Is there a gap in a qutrit chain with the moves 02 ↔ 10 and 21 ↔ 22?

Each site of an infinite chain has the states |0⟩, |1⟩, |2⟩, and H = Σhᵢ, where hᵢ acts on 2 consecutive sites as 3P₁ + P₂ + P₃, with orthogonal projectors on
P₁: |02⟩ − 2|10⟩
P₂: |21⟩ + |22⟩
P₃: the span of |01⟩, |12⟩
Bound Δ, the infimum of the positive spectrum over all finite defects and domain walls between zero-energy states.

All bounds are rounded outwards (lower ones down, upper ones up). The percentage width comes from the printed bounds, as does the percentage after “at least”, which is rounded down.

The moves conserve the count N(1) + N(2). Up to period 3, the repeating patterns on which no term acts are 0 and 1.

Upper bounds. H maps a finite defect in such patterns only to other shapes and positions of it, and any positive level among these is at least Δ. A search of hundreds of defects for low levels gave these examples:
- …000 20 111… and …000 100 111… form a closed class, which stays in place. On it 5H = [[8,−6], [−6,22]]. Here the lowest level is (15 − √85)/5 ≤ 1.157.
- …000 111… cannot move. On it H = 1.
- …000 1 000… and …000 2 000… form a closed class, which stays in place. On it 5H = [[17,−6], [−6,3]]. Here the lowest level is (10 − √85)/5 ≤ 0.1561.

On 3 sites, h₁+h₂ splits the strings on which it acts into connected classes:
001 (and 4 more with this spectrum): 1
002 010: [[3,−6], [−6,17]]/5, characteristic polynomial 5x² − 20x + 3, eigenvalues (10 − √85)/5, (10 + √85)/5
012: 2
020 100: [[3,−6], [−6,12]]/5, eigenvalues 0, 3
021 022 101 102 110: [[11,5,−12,0,0], [5,11,0,−12,0], [−12,0,34,0,0], [0,−12,0,30,−12], [0,0,0,−12,24]]/10, characteristic polynomial 125x⁵ − 1375x⁴ + 5195x³ − 7725x² + 3816x − 216, eigenvalues 0.0647, 0.827, 1.94, 3.91, …
121 122: [[3,1], [1,3]]/2, eigenvalues 1, 2
202 210 220: [[6,−12,0], [−12,29,5], [0,5,5]]/10, characteristic polynomial x(5x² − 20x + 9), eigenvalues 0, (10 − √55)/5, (10 + √55)/5
211 212 221 222: [[1,0,1,0], [0,3,0,1], [1,0,2,1], [0,1,1,2]]/2, characteristic polynomial 8x⁴ − 32x³ + 40x² − 16x + 1, eigenvalues 0.0761, 0.617, 1.38, 1.92

Lower bounds. Let εₘ be the least nonzero level of m consecutive terms with open ends. Terms more than 1 apart commute, so their products are ≥ 0, and ‖h‖ ≤ 3. Squaring the block and adding its translates, as Knabe did, then gives Δ ≥ (mεₘ − 3)/(m − 1), which no length below makes positive. More flexibly, a semidefinite program makes Σᵢⱼhᵢhⱼ/(m − |i − j|) − γΣhᵢ/m + Y⊗1 − 1⊗Y ≥ 0 on the block, where Y acts on the excited states of m − 1 terms, within each class of strings that they connect. Over all translates Y cancels and only distant products are missing, so H² ≥ γH and Δ ≥ γ.
m | largest matrix | εₘ ≥ | in the class of | unknowns in Y | γ | seconds
2 | 5 | 0.0647 | 021 | 4 | fails (≈ −1.3) | 0.02
3 | 11 | 0.0269 | 0202 | 41 | fails (≈ −0.14) | 0.06
4 | 28 | 0.0269 | 02020 | 251 | 0.0854 | 0.3
5 | 73 | 0.0269 | 020200 | 1602 | 0.1544 | 2
6 | 193 | 0.0269 | 0202000 | – | not run | 0.2

What mattered at m = 5. Each version of that inequality is limited by a worst block state (uncertified), whose products at distance 0, 1, … add up to about the best γ, in units of its energy. With Y = 0 it has 6, 12, 69, 13, ≈0% of its energy on successive terms, whereas Y forces equal shares.
version | % of its energy in the leading parts of h | products by distance | γ
Y = 0 | P₃: 70, P₁: 23, P₂: 7 | 1.452, −1.955, 0.273, 0.005, ≈0 | none
no products beyond distance 1 | P₃: 68, P₁: 28, P₂: 4 | 1.559, −1.838 | none
full | P₃: 71, P₁: 25, P₂: 4 | 1.510, −1.701, 0.284, 0.045, 0.016 | 0.1544

So 0.1544 ≤ Δ ≤ 0.1561, a width of 1.1% of the upper bound. The level ε₆ ≤ 0.0270, with 10, 82, 8, ≈0, ≈0, ≈0% of its energy on successive terms, lies at least 82% below Δ: the ends put it inside the bulk gap.